Choosing operators to bound the splitting between two spin states: one N=O bond and one lone pair of nitrosyl fluoride with its O–N bond stretched to 1.45 Å

Nitrosyl fluoride (FNO, SMILES O=NF), with its O–N bond stretched from 1.14 to 1.45 Å. We keep 6 electrons in 5 atom-centred combinations of RHF/cc-pVDZ orbitals, and freeze the other 18. They are 1 = sp(N), 2 = sp(O→N), 3 = sp(N→O), 4 = p(O), 5 = p(N).

Let a_p and b_p remove an up and a down electron from orbital p, and E_pq = a_p†a_q + b_p†b_q. Then H = Σ h_pq E_pq + ½ Σ (pq|rs) (E_pq E_rs − δ_qr E_ps) is defined by these rounded integrals, with h_pq = h_qp and (pq|rs) = (qp|rs) = (rs|pq). Any others are set to zero. That can drop small repulsion integrals, apart from their mean field, which we add to h. With that and the rounding, this H is only a model of the active space. Energies are in millihartree.
h11 = −3483, h22 = −3208, h33 = −3581, h44 = −2817, h55 = −3204, h12 = −102, h13 = −265, h23 = −429, h45 = −62
(11|11) = 809, (11|22) = 344, (11|33) = 650, (11|44) = 300, (11|55) = 676, (22|22) = 956, (22|33) = 506, (22|44) = 758, (22|55) = 386, (33|33) = 905, (33|44) = 408, (33|55) = 701, (44|44) = 779, (44|55) = 336, (55|55) = 721
(12|12) = 6, (13|13) = 62, (15|15) = 114, (23|23) = 15, (24|24) = 58, (25|25) = 2, (34|34) = 3, (35|35) = 64, (45|45) = 4
(11|12) = 27, (11|13) = −45, (11|23) = −7, (11|45) = −16, (22|12) = −41, (22|13) = 52, (22|23) = 12, (22|45) = −3, (33|12) = 8, (33|13) = 63, (33|23) = 28, (33|45) = −2, (44|12) = −32, (44|13) = 39, (44|23) = −3, (44|45) = −8, (55|12) = 14, (55|13) = 22, (55|23) = 6, (55|45) = −11
(12|13) = −10, (13|23) = 12, (13|45) = 5, (14|15) = −6, (14|24) = −3, (15|24) = 9, (15|25) = 4, (15|34) = 7, (15|35) = 44, (23|45) = 5, (24|25) = 4, (24|34) = 2, (24|35) = 13, (25|34) = 2, (25|35) = 2, (34|35) = 6

Let E₁ be the lowest energy of this finite-basis H for 6 electrons with total spin 0 (sector 1), and E₂ that for 6 electrons with total spin 1 (sector 2), in the same orbitals. To bound E₂ − E₁ we need both energies from both sides. ⟨H⟩ is linear in the moments γ_pq = ⟨E_pq⟩ and Γ(pq|rs) = ⟨E_pq E_rs⟩ − δ_qr γ_ps, the spin-free one- and two-electron reduced density matrices (RDMs). As H is real, we can take the state to be real, with γ_pq = γ_qp and Γ(pq|rs) = Γ(rs|pq) = Γ(qp|sr). Minimizing ⟨H⟩ over all values of the moments that meet a chosen set of necessary conditions is a semidefinite program, and gives a lower bound (the variational 2-RDM method, or bootstrap).

Our operators are the excitations E_pq, the triplet excitations M_pq = √6 b_p†a_q, the singlet pairs S_pq = b_q a_p + b_p a_q, the triplet pairs T_pq = √6 a_q a_p, the hole pairs S† and T†, and c_p = √2 a_p and c†. The square roots only clear fractions. Averaging a state over all directions of its spin leaves γ and Γ unchanged, so we always do so, for trial states too. Then γ and Γ determine the averages of our operators' products. Normal ordering gives
⟨E_pq†E_rs⟩ = δ_pr γ_qs + Γ(qp|rs)
⟨M_pq†M_rs⟩ = 3δ_pr γ_qs − Γ(qp|rs) − 2Γ(qs|rp)
⟨S_pq†S_rs⟩ = Γ(pr|qs) + Γ(ps|qr)
For holes, add 2δ_pq w_rs + 2δ_rs w_pq − δ_ps w_rq − δ_rq w_ps to each Γ(pq|rs), where w = δ − γ.

The N-representability conditions that we impose are:
- Sum rules, two for the number of electrons and one for the total spin: in sector 1, Σ γ_pp = 6, Σ_r Γ(pq|rr) = 5γ_pq and Σ_r Γ(pr|rq) = −γ_pq, and in sector 2, Σ γ_pp = 6, Σ_r Γ(pq|rr) = 5γ_pq and Σ Γ(pq|qp) = −10.
- Box bounds: 0 ≤ γ_pp ≤ 2, 0 ≤ Γ(pp|qq) ≤ 4, and any other γ is within ±1 and Γ within ±2.
- ⟨A†A⟩ ≥ 0 for each single operator A above.
- The square O†O has ⟨O†O⟩ ≥ 0 for every real combination O of the operators in a chosen basis, so that their moment matrix ⟨A†B⟩ is positive semidefinite. It has a block for each type of operator, and the constant 1 counts as type E. Complete blocks give the P (S, T), Q (S†, T†) and G (E, M) conditions.

This H is small enough to diagonalize, so we do that first. To make a trial state for each sector, we take the main kets of its exact lowest state, and optimize and round their amplitudes. Each trial state, which we don't normalize, gives an upper bound. In its kets, pq creates the singlet pair a_p†b_q† + a_q†b_p†, pp creates a_p†b_p†, and a lone p creates a_p†.
ψ₁ = 50|11 23 45⟩ + 41|11 22 45⟩ + 34|11 33 44⟩ + 32|11 33 45⟩ + 31|11 23 44⟩ + 25|11 22 55⟩ + 18|11 23 55⟩ + 17|11 22 44⟩ + 8|11 33 55⟩ + 6|11 24 35⟩ − 4|12 33 45⟩ − 4|33 44 55⟩ − 3|11 22 33⟩ − 3|12 33 55⟩ + 3|13 22 55⟩ − 3|22 33 45⟩ − 3|23 44 55⟩ − 2|13 22 44⟩ − 2|22 44 55⟩
Its energy is U₁ ≈ −12928.677, and its correlation energy, counted from the determinant of its most occupied natural orbitals, is 139. The orbitals hold 1.99, 1.05, 0.95, 1.11 and 0.90 electrons.

ψ₂ = 20|11 23 4 5⟩ + 18|11 22 4 5⟩ + 13|11 33 4 5⟩ + 2|11 45 2 3⟩ − 2|12 33 4 5⟩ − |14 22 3 5⟩ − |22 33 4 5⟩
Its energy is U₂ ≈ −12822.297, and its correlation energy, counted from the determinant of its most occupied natural orbitals, is 33. The orbitals hold 1.99, 1.12, 0.89, 1.00 and 1.00 electrons. We also solve each sector with complete blocks beforehand, and use those bounds and the exact energies to decide when to stop.

Each sector's gap is its U minus its lower bound, a gain is a rise of that bound, and the window on E₂ − E₁ is the sum of the two gaps. We use one basis for both sectors. We start from 21 operators, and add 20 by a quick search in sector 1 that, after each solve, takes the candidate with the highest estimated gain per operator. That gives this basis:
Block E: all but E11, E24, E31, E34, E41, E45 and E52
Block M: M12, M22, M23, M32, M33
Block S: S11, S12, S13, S22, S23, S33
Block S†: S22†, S23†, S33†, S44†
Block T: T23
Block T†: T23†
Block c: c2, c3
Block c†: c1†, c2†, c3†
The bounds are then −13156.4 and −13180.

At each step we look for single operators or groups of up to three that would rule out either sector's minimizer, and shortlist them by cheap estimates that use the trial states. We try each candidate by solving both sectors again, and keep the one that narrows the window most per operator. Those that we show or work through are picked afterwards: the winner, the best for each sector alone, and a sample that favours the better ones. We give each with the lowest eigenvalue that its block would have at each sector's minimizer. It can gain only where that is negative. Choices are made before rounding, and ties or very near ties are broken arbitrarily. Gains, losses and computed bounds follow from the rounded gaps, so a very small gain or loss shows as zero. Moments, matrix entries, weights and other diagnostics are each rounded from unrounded values, so they can disagree in the last digits, or show as zero when small. Numbers are computed in floating point unless they are called proved. Proved bounds are rounded outwards, and their differences come from the printed numbers. By the minimizer we mean the optimal moments, taken near their analytic centre if they aren't unique.

Step 1. The gaps are 227.7 and 358. We try 21 candidates, and show 5.
The minimizer in sector 2 has Γ(13|13) = −0.44 (−0.03 in ψ₂; coefficient 62 in ⟨H⟩, counting every term with this moment), Γ(11|11) = 1.83 (1.98 in ψ₂), γ11 = 1.91, γ33 = 0.98 and Γ(33|33) = 0.35. For O = S11† + 0.6 S33†,
⟨O†O⟩ = [4 − 4γ11 + 2Γ(11|11)] + 0.36[4 − 4γ33 + 2Γ(33|33)] + 2.4Γ(13|13) = 0.02 + 0.28 − 1.06 = −0.76, against 0.29 in ψ₂.
add | eigenvalue in sector 1 | in sector 2 | gain in sector 1 | in sector 2
E24 | −0.36 | −2.2 | 2.1 | 22
E45 | −2.8 | −3.2 | 83.9 | 99
M45, M54 | −7.1 | −6.9 | 17.8 | 33
M55 | −0.36 | −0.92 | 12.2 | 6
S11† | −0.85 | −0.91 | 12.5 | 11
We keep E45, which moves an electron from p(N) to p(O).

The dual solution is a certificate: it writes ⟨H⟩ as the bound plus nonnegative terms, such as weighted squares. A term's slack is its value in ψ, so the slacks add up to the gap and show where the bound, or ψ, falls short. In a tight certificate, an operator's square can therefore have a large weight only if the operator nearly annihilates ψ. A certificate's split into squares isn't unique, so squares that we quote in different places can come from different splits.

Step 2. The gaps are 143.8 and 259.4. We try 21 candidates, and show 8.
The minimizer in sector 2 has Γ(25|25) = −2 (0.00 in ψ₂; coefficient 2 in ⟨H⟩), γ22 = 1.01, γ55 = 1.00 and Γ(25|52) = −1.00. For O = E25 + E52,
⟨O†O⟩ = [γ55 + Γ(25|52)] + [γ22 + Γ(25|52)] + 2Γ(25|25) = 0.00 + 0.01 − 4.00 = −3.99, against 1.1 in ψ₂.
add | eigenvalue 1 | eigenvalue 2 | gain 1 | gain 2
E24 | −0.41 | −2.3 | 4.9 | 30.4
E34 | −1.8 | −2.1 | 25.7 | 41.6
E52 | −2.6 | −3.5 | 33.0 | 79.7
S44 | −0.50 | −0.51 | 5.8 | 6.0
S11† | −1.0 | −1.0 | 17.9 | 15.8
S45† | −0.50 | −0.25 | 7.8 | 14.3
S55† | −3.5 | −3.7 | 8.8 | 11.4
T24†, T25†, T35† | −1.0 | −1.5 | 5.9 | 9.2
We keep E52, which moves an electron from sp(O→N) to p(N). The operator E52 − 1.1 E53 takes an electron from the antibonding combination of sp(O→N) and sp(N→O), φ2 − 1.1φ3 (where φ_p is orbital p), which holds only 0.05 electrons. So its square averages to only 0.058 in ψ₂, against 0.62 for E52 alone. The new certificate in sector 2 has E52 in the square of E53 − 0.8 E52 + 0.23 E35 − 0.11 E42 + …, with weight 43, and its cross terms with E52 supply all of the coefficient 8 of Γ(24|52) in ⟨H⟩.

Step 3. The gaps are 110.8 and 179.7. We try 24 candidates, and show 9.
Sector 1. Terms with most slack, taking at most one from each block: the square of E15 + 0.44 E51 + 0.42 E35 + 0.39 E53 + … with weight 117 has 25; the square of S33 − 0.68 S23 + 0.26 S11 − 0.08 S13 + … with weight 61 has 16; the square of S44† + 0.57 S22† + 0.05 S23† + 0.04 S33† with weight 26 has 12.
Sector 1. The off-diagonal moments that lower the minimizer's energy most, relative to ψ₁, are Γ(13|13) = −0.57 (−0.03 in ψ₁; coefficient 62 in ⟨H⟩), Γ(15|15) = −0.31 (−0.04 in ψ₁; coefficient 114 in ⟨H⟩) and γ12 = 0.06 (−0.03 in ψ₁; coefficient −204 in ⟨H⟩).
Sector 2. Slack in each block or other part of the certificate, leaving out any that rounds to zero: box bounds 12, single operators 30, E 116, M 2, S 14, S† 4, c† 2.
The minimizer in sector 1 has Γ(13|13) = −0.57 (−0.03 in ψ₁; coefficient 62 in ⟨H⟩), γ11 = 1.92, γ33 = 1.01, Γ(12|13) = −0.16, Γ(12|21) = −0.98, Γ(12|31) = −0.90 and Γ(13|31) = −0.93. For O = E13 + 0.8 E31 + 0.6 E21,
⟨O†O⟩ = [γ33 + Γ(13|31)] + 0.64[γ11 + Γ(13|31)] + 0.36[γ11 + Γ(12|21)] + 1.6Γ(13|13) + 1.2Γ(12|13) + 0.96Γ(12|31) = 0.08 + 0.63 + 0.34 − 0.91 − 0.19 − 0.86 = −0.91, against 0.11 in ψ₁.
add | eigenvalue 1 | eigenvalue 2 | gain 1 | gain 2
E24 | −0.38 | −2.0 | 11.1 | 20.0
E31 | −0.48 | −0.48 | 20.7 | 19.7
E34 | −0.50 | −0.48 | 9.4 | 11.3
M13, M31 | −0.75 | −0.68 | 18.1 | 16.7
M44 | −0.076 | −3.1 | 3.4 | 36.1
M54 | −0.48 | −0.071 | 4.2 | 0.7
S55 | −0.15 | −0.30 | 2.8 | 4.0
S55† | −0.49 | −0.63 | 5.5 | 11.8
T12† | −0.15 | −0.14 | 6.4 | 6.7
We keep E31, which moves an electron from sp(N) to sp(N→O). The operator E31 + 1.1 E21 puts an electron into the bonding combination of sp(N→O) and sp(O→N), φ3 + 1.1φ2, which already holds 1.95 electrons. So its square averages to only 0.12 in ψ₁, against 1.0 for E31 alone. The new certificate in sector 1 has E31 in the square of E22 + 0.77 E44 + 0.73 E13 + 0.31 E31 − 2.55 + …, with weight 114, and its cross terms with E31 supply 52 of the coefficient 62 of Γ(13|13) in ⟨H⟩.

Step 4. The gaps are 90.1 and 160.0. We try 25 candidates, and show 6.
Sector 2. Terms with most slack: the square of E43 + 0.93 E15 + 0.7 E42 + 0.6 E35 + … with weight 29 has 56; the square of S24† with weight 79 has 30; 6.0(2 − Γ(14|42)) has 12.
The minimizer in sector 2 has Γ(14|42) = 2 (0.05 in ψ₂; coefficient −6 in ⟨H⟩), γ22 = 1.07, γ44 = 1.01, Γ(11|22) = 2.04, Γ(12|21) = −1.03, Γ(12|44) = 0.00 and Γ(44|44) = 0.12. For O = M12 + 0.7 M44,
⟨O†O⟩ = [3γ22 − 2Γ(11|22) − Γ(12|21)] + 0.49[3γ44 − 3Γ(44|44)] − 1.4[Γ(12|44) + 2Γ(14|42)] = 0.16 + 1.31 − 5.60 = −4.13, against 1.4 in ψ₂.
add | eigenvalue 1 | eigenvalue 2 | gain 1 | gain 2
E24 | −0.42 | −2.0 | 12.8 | 20.5
M44 | −0.070 | −3.1 | 2.0 | 36.1
M44, M45, M54 | −1.9 | −3.1 | 33.5 | 41.3
M45 | −0.50 | −0.090 | 11.7 | 2.0
S55 | −0.13 | −0.24 | 1.3 | 2.4
S13† | −0.10 | −0.011 | 0.2 | 0.7
We keep M44, which flips the spin in p(O).

Step 5. The gaps are 88.1 and 123.9. We try 25 candidates, and show 7.
The minimizer in sector 2 has Γ(14|42) = 0.44 (0.05 in ψ₂; coefficient −6 in ⟨H⟩), Γ(24|42) = −0.93 (−0.62 in ψ₂; coefficient 58 in ⟨H⟩), γ44 = 1.08 and Γ(14|41) = −1.07. For O = E14 − 0.8 E24,
⟨O†O⟩ = [γ44 + Γ(14|41)] + 0.64[γ44 + Γ(24|42)] − 1.6Γ(14|42) = 0.01 + 0.10 − 0.70 = −0.59, against 0.18 in ψ₂.
add | eigenvalue 1 | eigenvalue 2 | gain 1 | gain 2
E24 | −0.40 | −0.49 | 13.0 | 24.0
E34 | −0.48 | −0.25 | 10.7 | 5.3
M45 | −0.49 | −0.041 | 12.1 | 0.6
M45, M54 | −1.8 | −0.28 | 31.5 | 5.2
S45, S55 | −0.39 | −0.31 | 5.3 | 2.9
T12† | −0.045 | −0.079 | 2.1 | 2.4
T45† | −0.19 | 0.17 | 0.6 | 0.0
We keep E24, which moves an electron from p(O) to sp(O→N).

Step 6. The gaps are 75.1 and 99.9. We try 25 candidates, and show 8.
Sector 1. Off the diagonal, the energy is lowered most by Γ(15|15) = −0.33 (−0.04 in ψ₁; coefficient 114 in ⟨H⟩), γ13 = 0.080 (0.049 in ψ₁; coefficient −530 in ⟨H⟩) and Γ(35|53) = −0.59 (−0.47 in ψ₁; coefficient 64 in ⟨H⟩).
Sector 2. Slack by part: E 74, M 24, S 2.
Sector 2. Terms with most slack: the square of E15 + 0.44 E35 + 0.4 E51 + 0.37 E53 + … with weight 126 has 28; the square of M22 + 0.67 M32 + 0.67 M12 + 0.43 M33 + … with weight 60 has 24.
The minimizer in sector 2 has Γ(11|22) = 1.84 (2.23 in ψ₂) and γ12 = 0.08 (−0.05 in ψ₂; coefficient −204 in ⟨H⟩). For A = S12†, B = S33† and C = S22†,
⟨A†A⟩ = 2 − γ11 − γ22 + Γ(11|22) + Γ(12|21) = 0.023
⟨A†B⟩ = 2Γ(13|23) = 0.19, ⟨B†B⟩ = 4 − 4γ33 + 2Γ(33|33) = 0.99
⟨A†C⟩ = −2γ12 + 2Γ(12|22) = −0.04, ⟨B†C⟩ = 2Γ(23|23) = 0.56, ⟨C†C⟩ = 4 − 4γ22 + 2Γ(22|22) = 0.69
So O = A − 0.4B + 0.3C has ⟨O†O⟩ = −0.067, against 0.0052 in ψ₂.
add | eigenvalue 1 | eigenvalue 2 | gain 1 | gain 2
E34 | −0.28 | −0.43 | 6.0 | 23.2
M45, M54 | −1.8 | −0.18 | 28.1 | 3.5
S11†, S55† | −0.89 | −0.81 | 22.4 | 30.5
S12† | −0.091 | −0.069 | 1.1 | 1.5
S45† | −0.18 | −0.18 | 5.6 | 10.0
S45†, S55† | −1.1 | −0.64 | 19.9 | 19.6
S55† | −0.63 | −0.45 | 5.1 | 10.6
T12† | −0.063 | −0.088 | 3.2 | 0.6
We keep E34, which moves an electron from p(O) to sp(N→O). The operator E34 + 1.1 E24 puts an electron into the bonding combination of sp(N→O) and sp(O→N), φ3 + 1.1φ2, which already holds 1.96 electrons. So its square averages to only 0.055 in ψ₂, against 0.62 for E34 alone. The new certificate in sector 2 has E34 in the square of E24 + 0.79 E34 + 0.21 E42 + 0.07 E15 + …, with weight 58, and its cross terms with E34 supply 6.1 of the coefficient 14 of Γ(15|43) in ⟨H⟩.

Step 7. The gaps are 69.1 and 76.7. We try 26 candidates, and show 6.
The minimizer in sector 2 has Γ(15|15) = −0.26 (0.00 in ψ₂; coefficient 114 in ⟨H⟩) and Γ(11|11) = 1.53 (1.98 in ψ₂). For A = S11† and B = S55†,
⟨A†A⟩ = 4 − 4γ11 + 2Γ(11|11) = 0
⟨A†B⟩ = 2Γ(15|15) = −0.53, ⟨B†B⟩ = 4 − 4γ55 + 2Γ(55|55) = 0.08
So O = A + 0.9B has ⟨O†O⟩ = −0.89, against 0.003 in ψ₂.
add | eigenvalue 1 | eigenvalue 2 | gain 1 | gain 2
M13 | −0.00064 | −0.17 | 0.0 | 1.9
M45, M54 | −1.8 | −0.075 | 31.0 | 0.8
S44 | −0.058 | −0.024 | 0.3 | 0.0
S55 | −0.21 | −0.13 | 2.9 | 1.6
S11†, S55† | −0.91 | −0.72 | 22.6 | 31.1
S13† | −0.0093 | −0.050 | 0.1 | 0.7
We keep S11† and S55†. Since S11† puts an electron into the nearly full sp(N), it nearly annihilates ψ₂, and its square averages to only 0.0030 there. The new certificate in sector 2 has S11† in the square of S11† + 0.3 S55† + 0.16 S33† + …, with weight 81, and its cross terms with S11† supply 97 of the coefficient 114 of Γ(15|15) in ⟨H⟩.

Step 8. The gaps are 46.5 and 45.6. We try 24 candidates, and show 6.
Sector 2. Slack by part: single operators 1.0, E 40.2, M 2.6, S 0.3, S† 1.1, c† 0.4.
Sector 2. Terms with most slack: the square of E22 + 0.96 E44 + 0.28 E54 − 2.33 + … with weight 305 has 14.
Sector 2. Off the diagonal, the energy is lowered most by γ45 = 0.34 (0.00 in ψ₂; coefficient −124 in ⟨H⟩), γ13 = 0.15 (0.07 in ψ₂; coefficient −530 in ⟨H⟩) and γ12 = 0.06 (−0.05 in ψ₂; coefficient −204 in ⟨H⟩).
The minimizer in sector 1 has Γ(45|45) = −0.19 (0.19 in ψ₁; coefficient 4 in ⟨H⟩) and γ45 = 0.88 (0.80 in ψ₁; coefficient −124 in ⟨H⟩). For A = S44†, B = S55† and C = S45†,
⟨A†A⟩ = 4 − 4γ44 + 2Γ(44|44) = 0.24
⟨A†B⟩ = 2Γ(45|45) = −0.37, ⟨B†B⟩ = 4 − 4γ55 + 2Γ(55|55) = 0.74
⟨A†C⟩ = −2γ45 + 2Γ(44|45) = −0.71, ⟨B†C⟩ = −2γ45 + 2Γ(45|55) = −1.01, ⟨C†C⟩ = 2 − γ44 − γ55 + Γ(44|55) + Γ(45|54) = 1.50
So O = A + 0.8B + 0.7C has ⟨O†O⟩ = −1.3, against 0.10 in ψ₁.
add | eigenvalue 1 | eigenvalue 2 | gain 1 | gain 2
M11 | −0.054 | −0.037 | 0.8 | 0.6
M31 | −0.0013 | −0.0090 | 0.1 | 0.2
M45 | −0.49 | −0.019 | 16.0 | 0.5
M45, M54, M55 | −1.4 | −0.058 | 27.4 | 2.0
S45† | −0.65 | −0.38 | 18.4 | 11.3
T12† | −0.000065 | −0.13 | 0.0 | 3.9
We keep S45†, which puts a singlet pair into p(O) and p(N). To see why S44† and S45† go together, note that S44†|11 23 55⟩ = −S45†|11 23 45⟩. These kets have amplitudes 18 and 50 in ψ₁, so they cancel in S44† + 0.36 S45†. Its square averages to 0.032 in ψ₁, against 0.29 for S44† alone. The new certificate in sector 1 has S45† in the square of S44† + 0.6 S45† + 0.31 S55† + 0.21 S22† + …, with weight 31, and its cross terms with S45† supply −96 of the coefficient −124 of γ45 in ⟨H⟩.

Step 9. The gaps are 28.07 and 34.3. We try 24 candidates, and show 7.
The minimizer in sector 1 has Γ(25|43) = −0.53 (−0.32 in ψ₁; coefficient 4 in ⟨H⟩) and Γ(23|45) = 0.30 (0.60 in ψ₁; coefficient 10 in ⟨H⟩). For A = M54, B = M23 and C = M44,
⟨A†A⟩ = 3γ44 − 2Γ(44|55) − Γ(45|54) = 1.05
⟨A†B⟩ = −Γ(23|45) − 2Γ(25|43) = 0.76, ⟨B†B⟩ = 3γ33 − 2Γ(22|33) − Γ(23|32) = 0.98
⟨A†C⟩ = −3Γ(44|45) = −1.49, ⟨B†C⟩ = −Γ(23|44) − 2Γ(24|43) = 0.00, ⟨C†C⟩ = 3γ44 − 3Γ(44|44) = 2.22
So O = A − 0.6B + 0.6C has ⟨O†O⟩ = −0.50, against 0.45 in ψ₁.
add | eigenvalue 1 | eigenvalue 2 | gain 1 | gain 2
M11 | −0.075 | −0.030 | 0.97 | 0.8
M45 | −0.51 | −0.011 | 9.05 | 0.4
M54 | −0.46 | −0.0057 | 6.39 | 0.2
S44 | −0.025 | −0.023 | 0.28 | 0.1
S55 | −0.023 | −0.0012 | 0.21 | 0.0
S12† | −0.12 | −0.25 | 2.49 | 6.3
T45† | −0.0024 | 0.17 | 0.00 | 0.0
We keep M45, which moves an electron from p(N) to p(O) and flips its spin. Note that M45|11 23 55⟩ = M44|11 23 45⟩. These kets have amplitudes 18 and 50 in ψ₁, so they cancel in M45 − 0.36 M44. Its square averages to 0.058 in ψ₁, against 0.44 for M45 alone. The new certificate in sector 1 has M45 in the square of M22 + 0.8 M32 − 0.71 M45 + 0.2 M44 + …, with weight 25, and its cross terms with M45 supply −22 of the coefficient −124 of γ45 in ⟨H⟩.

Step 10. The gaps are 19.02 and 33.9. We try 23 candidates, and show 9.
The minimizer in sector 2 has Γ(15|25) = −0.109 (0.00 in ψ₂; coefficient 8 in ⟨H⟩), Γ(11|22) = 1.95 (2.23 in ψ₂), γ11 = 1.87, γ22 = 1.06, γ55 = 1.033, Γ(12|21) = −1.01 and Γ(55|55) = 0.13. For O = S12† + 0.8 S55†,
⟨O†O⟩ = [2 − γ11 − γ22 + Γ(11|22) + Γ(12|21)] + 0.64[4 − 4γ55 + 2Γ(55|55)] + 3.2Γ(15|25) = 0.01 + 0.08 − 0.35 = −0.26, against 0.012 in ψ₂.
add | eigenvalue 1 | eigenvalue 2 | gain 1 | gain 2
M11 | −0.026 | −0.032 | 0.09 | 0.7
M21 | −0.0029 | −0.015 | 0.14 | 0.4
M31 | −0.0084 | −0.015 | 0.29 | 0.4
M54 | −0.071 | −0.0028 | 1.08 | 0.1
S45, S55 | −0.057 | −0.026 | 0.45 | 0.0
S55 | −0.035 | 0.0019 | 0.24 | 0.0
S12† | −0.14 | −0.25 | 2.07 | 6.1
T12† | −0.00050 | −0.11 | 0.01 | 3.1
T13† | −0.0025 | −0.10 | 0.04 | 2.4
We keep S12†, which puts a singlet pair into sp(N) and sp(O→N). Since S12† puts an electron into the nearly full sp(N), it nearly annihilates ψ₂, and its square averages to only 0.012 there. The new certificate in sector 2 has S12† in the square of S12† + 0.42 S22† + 0.26 S23† − 0.06 S11† + …, with weight 66, and its cross terms with S12† supply −94 of the coefficient −204 of γ12 in ⟨H⟩.

Step 11. The gaps are 16.95 and 27.81. We try 21 candidates, and show 9.
The minimizer in sector 2 has Γ(11|13) = 0.220 (0.07 in ψ₂; coefficient −90 in ⟨H⟩), Γ(11|11) = 1.803 (1.98 in ψ₂), γ11 = 1.893, γ13 = 0.141, γ33 = 0.93, Γ(11|33) = 1.70 and Γ(13|31) = −0.80. For O = S11† − 0.9 S13†,
⟨O†O⟩ = [4 − 4γ11 + 2Γ(11|11)] + 0.81[2 − γ11 − γ33 + Γ(11|33) + Γ(13|31)] − 1.8[2Γ(11|13) − 2γ13] = 0.034 + 0.062 − 0.284 = −0.188, against 0.001 in ψ₂.
add | eigenvalue 1 | eigenvalue 2 | gain 1 | gain 2
E41 | −0.022 | −0.0072 | 1.89 | 0.29
M11, M13 | −0.038 | −0.20 | 0.35 | 1.47
M55 | −0.0026 | −0.034 | 0.00 | 1.93
S44 | −0.017 | −0.025 | 0.17 | 0.15
S45 | −0.0059 | −0.0020 | 0.04 | 0.01
S45, S55 | −0.043 | −0.0094 | 0.23 | 0.01
S55 | −0.026 | −0.00029 | 0.22 | 0.00
S13† | −0.037 | −0.15 | 1.29 | 3.63
T12† | −0.00043 | −0.048 | 0.00 | 1.21
We keep S13†, which puts a singlet pair into sp(N) and sp(N→O). The new certificate in sector 2 has S13† in the square of S13† − 0.53 S11† + 0.39 S33† − 0.08 S12† + …, with weight 49, and its cross terms with S13† supply −8.2 of the coefficient −14 of Γ(11|23) in ⟨H⟩.

Step 12. The gaps are 15.66 and 24.18. We try 21 candidates, and show 10.
Sector 1. Slack by part: single operators 1.0, E 10.3, M 2.0, S 0.2, S† 1.9, T† 0.3.
Sector 1. Terms with most slack: the square of E22 + 0.85 E44 + 0.35 E32 − 1.75 + … with weight 319 has 3.4; the square of M22 + 0.97 M32 − 0.9 M45 − 0.56 M23 + … with weight 16 has 1.5; the square of S11† + 0.25 S55† + 0.24 S33† + 0.22 S12† + … with weight 122 has 1.2.
Sector 2. Terms with most slack: the square of E15 + 0.79 E53 + 0.73 E35 − 0.55 E52 + … with weight 64 has 6; the square of M22 + 0.91 M32 + 0.87 M12 − 0.36 M23 + … with weight 36 has 1.9; the square of S11† + 0.58 S33† + 0.41 S23† + 0.4 S44† + … with weight 50 has 1.2.
The minimizer in sector 1 has Γ(15|53) = −0.07 (−0.03 in ψ₁; coefficient 88 in ⟨H⟩). For A = E15, B = E35, C = E25 and D = E41,
⟨A†A⟩ = γ55 + Γ(15|51) = 0.0174
⟨A†B⟩ = Γ(15|53) = −0.0663, ⟨B†B⟩ = γ55 + Γ(35|53) = 0.436
⟨A†C⟩ = Γ(15|52) = 0.0573, ⟨B†C⟩ = Γ(25|53) = −0.434, ⟨C†C⟩ = γ55 + Γ(25|52) = 0.466
⟨A†D⟩ = Γ(14|15) = 0.084, ⟨B†D⟩ = Γ(14|35) = 0.014, ⟨C†D⟩ = Γ(14|25) = 0.029, ⟨D†D⟩ = γ11 + Γ(14|41) = 0.89
So O = A + 0.5B + 0.3C − 0.1D has ⟨O†O⟩ = −0.0048, against 0.010 in ψ₁.
add | eigenvalue 1 | eigenvalue 2 | gain 1 | gain 2
E41 | −0.014 | −0.0041 | 1.24 | 0.18
M21 | −0.0040 | −0.012 | 0.14 | 0.33
M31 | −0.0084 | −0.013 | 0.12 | 0.23
M55 | −0.012 | −0.029 | 0.09 | 1.48
S44 | −0.010 | −0.027 | 0.18 | 0.28
S55 | −0.023 | −0.0013 | 0.36 | 0.01
S15†, S35† | −0.0038 | −0.026 | 0.36 | 2.52
S24†, S25†, S35† | −0.042 | −0.033 | 0.94 | 0.59
T13† | −0.0043 | −0.0041 | 0.09 | 0.01
T13†, T45† | −0.029 | −0.0045 | 0.44 | 0.02
We keep M55, which flips the spin in p(N).

Step 13. The gaps are 15.57 and 22.70. We try 20 candidates, and show 7.
The minimizer in sector 2 has Γ(22|33) = 0.70 (0.63 in ψ₂) and Γ(23|32) = 0.620 (0.595 in ψ₂; coefficient 15 in ⟨H⟩). For A = M22, B = M33, C = M31 and D = M55,
⟨A†A⟩ = 3γ22 − 3Γ(22|22) = 1.967
⟨A†B⟩ = −Γ(22|33) − 2Γ(23|32) = −1.9364, ⟨B†B⟩ = 3γ33 − 3Γ(33|33) = 1.935
⟨A†C⟩ = −2Γ(12|23) − Γ(13|22) = 0.248, ⟨B†C⟩ = 3γ13 − 3Γ(13|33) = 0.074, ⟨C†C⟩ = 3γ11 − 2Γ(11|33) − Γ(13|31) = 3.19
⟨A†D⟩ = −Γ(22|55) − 2Γ(25|52) = −0.046, ⟨B†D⟩ = −Γ(33|55) − 2Γ(35|53) = 0.223, ⟨C†D⟩ = −Γ(13|55) − 2Γ(15|53) = 0.09, ⟨D†D⟩ = 3γ55 − 3Γ(55|55) = 2.81
So O = A + B − 0.1C − 0.06D has ⟨O†O⟩ = −0.013, against 0.071 in ψ₂.
add | eigenvalue 1 | eigenvalue 2 | gain 1 | gain 2
E41 | −0.014 | −0.0043 | 1.29 | 0.21
M11 | 0 | −0.0043 | 0.00 | 0.03
M13 | −0.0066 | −0.023 | 0.11 | 0.92
M31 | −0.0049 | −0.016 | 0.12 | 0.26
S15†, S25† | −0.00088 | −0.025 | 0.08 | 2.24
S15†, S35† | −0.0029 | −0.025 | 0.30 | 2.44
T13† | −0.0025 | −0.010 | 0.07 | 0.11
We keep E41, which moves an electron from sp(N) to p(O).

Step 14. The gaps are 14.28 and 22.49. We try 19 candidates, and show 8.
Sector 1. Off the diagonal, the energy is lowered most by γ13 = 0.068 (0.049 in ψ₁; coefficient −530 in ⟨H⟩), Γ(15|53) = −0.064 (−0.029 in ψ₁; coefficient 88 in ⟨H⟩), Γ(35|35) = −0.042 (−0.008 in ψ₁; coefficient 64 in ⟨H⟩) and Γ(11|13) = 0.071 (0.049 in ψ₁; coefficient −90 in ⟨H⟩).
The minimizer in sector 2 has Γ(11|55) = 1.91 (1.99 in ψ₂) and Γ(15|53) = −0.11 (−0.04 in ψ₂; coefficient 88 in ⟨H⟩). For A = S15† and B = S35†,
⟨A†A⟩ = 2 − γ11 − γ55 + Γ(11|55) + Γ(15|51) = 0
⟨A†B⟩ = −γ13 + Γ(13|55) + Γ(15|53) = −0.106, ⟨B†B⟩ = 2 − γ33 − γ55 + Γ(33|55) + Γ(35|53) = 0.42
So O = A + 0.2B has ⟨O†O⟩ = −0.026, against 0.0079 in ψ₂.
add | eigenvalue 1 | eigenvalue 2 | gain 1 | gain 2
M11 | 0 | −0.0054 | 0.00 | 0.04
M25, M34, M35 | −0.049 | 0 | 0.39 | 0.00
M54 | −0.066 | −0.00093 | 1.01 | 0.04
S44 | −0.0076 | −0.029 | 0.12 | 0.29
S15†, S25† | −0.0018 | −0.025 | 0.16 | 2.31
S15†, S35† | −0.0032 | −0.025 | 0.30 | 2.53
S24†, S34†, S35† | −0.052 | −0.026 | 1.20 | 0.95
T12† | −0.0012 | −0.026 | 0.03 | 0.51
We keep S15† and S35†. Note that S15†|12 33 4 5⟩ = S35†|11 23 4 5⟩. These kets have amplitudes −2 and 20 in ψ₂, so they cancel in S15† + 0.1 S35†. Its square averages to 0.0013 in ψ₂, against 0.0046 for S15† alone. The new certificate in sector 2 has S35† in the square of S15† + 0.15 S35†, with weight 174, and its cross terms with S35† supply 51 of the coefficient 88 of Γ(15|53) in ⟨H⟩.

Step 15. The gaps are 13.98 and 19.96. We try 22 candidates, and show 7.
Sector 2. Slack by part: single operators 0.3, E 15.9, M 1.8, S 0.3, S† 1.7.
The minimizer in sector 1 has Γ(23|45) = 0.48 (0.60 in ψ₁; coefficient 10 in ⟨H⟩) and Γ(33|45) = 0.72 (0.76 in ψ₁; coefficient −4 in ⟨H⟩). For A = S34†, B = S24† and C = S35†,
⟨A†A⟩ = 2 − γ33 − γ44 + Γ(33|44) + Γ(34|43) = 0.62
⟨A†B⟩ = −γ23 + Γ(23|44) + Γ(24|43) = −0.405, ⟨B†B⟩ = 2 − γ22 − γ44 + Γ(22|44) + Γ(24|42) = 0.28
⟨A†C⟩ = −γ45 + Γ(33|45) + Γ(34|53) = −0.47, ⟨B†C⟩ = Γ(23|45) + Γ(25|43) = 0.16, ⟨C†C⟩ = 2 − γ33 − γ55 + Γ(33|55) + Γ(35|53) = 0.44
So O = A + 0.9B + 0.7C has ⟨O†O⟩ = −0.12, against 0.074 in ψ₁.
add | eigenvalue 1 | eigenvalue 2 | gain 1 | gain 2
M21 | −0.0043 | −0.020 | 0.20 | 0.50
M31 | −0.0064 | −0.018 | 0.18 | 0.29
S44, S45, S55 | −0.049 | −0.15 | 0.32 | 2.19
S55 | −0.024 | −0.057 | 0.28 | 0.34
S24†, S25†, S34† | −0.092 | −0.072 | 2.63 | 1.54
S24†, S34† | −0.054 | −0.040 | 2.12 | 1.00
T45† | −0.018 | −0.000003 | 0.31 | 0.00
We keep S24† and S34†. The operator S34† + 1.1 S24† puts an electron into the bonding combination of sp(N→O) and sp(O→N), φ3 + 1.1φ2, which already holds 1.95 electrons. So its square averages to only 0.059 in ψ₁, against 0.60 for S34† alone. The new certificate in sector 1 has S34† in the square of S34† + 0.86 S24† + 0.57 S35† + 0.51 S15†, with weight 22, and its cross terms with S34† supply −25 of the coefficient −124 of γ45 in ⟨H⟩.

Step 16. The gaps are 11.86 and 18.96. We try 19 candidates, and show 9.
The minimizer in sector 2 has γ45 = 0.08 (0.00 in ψ₂; coefficient −124 in ⟨H⟩) and Γ(14|51) = −0.08 (0.00 in ψ₂; coefficient −12 in ⟨H⟩). For A = S14† and B = S15†,
⟨A†A⟩ = 2 − γ11 − γ44 + Γ(11|44) + Γ(14|41) = 0
⟨A†B⟩ = −γ45 + Γ(11|45) + Γ(14|51) = −0.029, ⟨B†B⟩ = 2 − γ11 − γ55 + Γ(11|55) + Γ(15|51) = 0.008
So O = A + 0.9B has ⟨O†O⟩ = −0.046, against 0.011 in ψ₂.
add | eigenvalue 1 | eigenvalue 2 | gain 1 | gain 2
M13 | −0.0026 | −0.011 | 0.08 | 0.32
M21 | −0.0076 | −0.025 | 0.30 | 0.62
S44, S45, S55 | −0.054 | −0.15 | 0.40 | 2.12
S45, S55 | −0.043 | −0.10 | 0.33 | 1.38
S14† | −0.024 | −0.034 | 0.35 | 0.75
S25† | −0.032 | −0.019 | 0.51 | 0.54
T12† | −0.00084 | −0.018 | 0.02 | 0.48
T14†, T15† | −0.013 | 0 | 0.10 | 0.00
T45† | −0.011 | −0.000006 | 0.14 | 0.00
We keep S14†, which puts a singlet pair into sp(N) and p(O). The new certificate in sector 2 has S14† in the square of S14† − 0.99 S24† − 0.6 S34† + 0.5 S15† + …, with weight 24, and its cross terms with S14† supply −47 of the coefficient −64 of Γ(12|44) in ⟨H⟩.

Step 17. The gaps are 11.51 and 18.21. We try 18 candidates, and show 6.
The minimizer in sector 2 has Γ(22|23) = 0.517 (0.550 in ψ₂; coefficient 24 in ⟨H⟩) and Γ(22|33) = 0.69 (0.63 in ψ₂). For A = M23, B = M22 and C = M31,
⟨A†A⟩ = 3γ33 − 2Γ(22|33) − Γ(23|32) = 0.7440
⟨A†B⟩ = 3γ23 − 3Γ(22|23) = 1.1781, ⟨B†B⟩ = 3γ22 − 3Γ(22|22) = 1.972
⟨A†C⟩ = −3Γ(13|23) = −0.224, ⟨B†C⟩ = −2Γ(12|23) − Γ(13|22) = 0.265, ⟨C†C⟩ = 3γ11 − 2Γ(11|33) − Γ(13|31) = 3.22
So O = A − 0.6B + 0.12C has ⟨O†O⟩ = −0.0054, against 0.030 in ψ₂.
add | eigenvalue 1 | eigenvalue 2 | gain 1 | gain 2
M21 | −0.0037 | −0.027 | 0.15 | 0.64
M31 | −0.0035 | −0.026 | 0.06 | 0.29
S44, S45, S55 | −0.056 | −0.13 | 0.41 | 1.42
S45, S55 | −0.043 | −0.10 | 0.35 | 0.79
S25† | −0.042 | −0.014 | 0.93 | 0.28
T45† | −0.010 | −0.000006 | 0.12 | 0.00
We keep S25†, which puts a singlet pair into sp(O→N) and p(N). The operator S25† + 0.9 S35† puts an electron into the bonding combination of sp(O→N) and sp(N→O), φ2 + 0.9φ3, which already holds 1.95 electrons. So its square averages to only 0.070 in ψ₁, against 0.65 for S25† alone. The new certificate in sector 1 has S25† in the square of S15† + 0.78 S35† + 0.58 S25† + 0.16 S34† + …, with weight 54, and its cross terms with S25† supply 10 of the coefficient 26 of Γ(24|53) in ⟨H⟩.

With 20 operators added, the gaps are 10.58 and 17.93. We stop here to keep the program small. Complete blocks would leave 8.25 and 14.68. This is what each of the earlier choices is now worth:
operators | loss in sector 1 if removed | in sector 2
E45 | 11.07 | 25.1
E52 | 4.73 | 31.9
E31 | 0.76 | 0.50
M44 | 0.04 | 0.84
E24 | 2.85 | 1.16
E34 | 1.29 | 0.60
S11†, S55† | 34.2 | 35.2
S45† | 10.44 | 8.75
M45 | 1.92 | 0.00
S12† | 1.81 | 1.97
S13† | 1.15 | 2.49
M55 | 0.10 | 1.56
E41 | 1.37 | 0.26
S15†, S35† | 3.70 | 2.92
S24†, S34† | 2.92 | 1.04
S14† | 0.77 | 0.49

The sum-of-squares certificate for the conditions that we chose, rounded to rational numbers and verified in exact arithmetic, proves E₁ ≥ −12939.26. These are some of its main squares:
weight | operator | slack
343 | E22 + 0.67 E44 + 0.38 E32 − 1.54 + … | 2.3
147 | E33 + 0.47 E23 − 0.33 E32 − 0.69 + … | 0.8
87 | E53 − 0.56 E52 + 0.51 E15 + 0.43 E43 + … | 1.2
31 | M33 + 0.89 M23 − 0.62 M32 + 0.49 M45 + … | 0.8

The sum-of-squares certificate for the conditions that we chose, rounded to rational numbers and verified in exact arithmetic, proves E₂ ≥ −12840.23. These are some of its main squares:
weight | operator | slack
329 | E22 + 0.7 E44 − 0.36 E23 − 1.61 + … | 2.7
84 | E33 + 0.44 E23 − 0.41 E55 − 0.67 + … | 0.5
57 | M12 + 0.84 M32 + 0.71 M22 − 0.49 M23 + … | 1.3
52 | E42 − 0.94 E43 + 0.37 E24 + 0.19 E34 + … | 2.5

With the trial states, we have proved −12939.26 ≤ E₁ ≤ −12928.67 and −12840.23 ≤ E₂ ≤ −12822.29, and so 88.44 ≤ E₂ − E₁ ≤ 116.97. In particular, sector 1 is the lower. This holds for this rounded H, and is not a bound for the real molecule. Our earlier diagonalization gave E₂ − E₁ ≈ 105.07.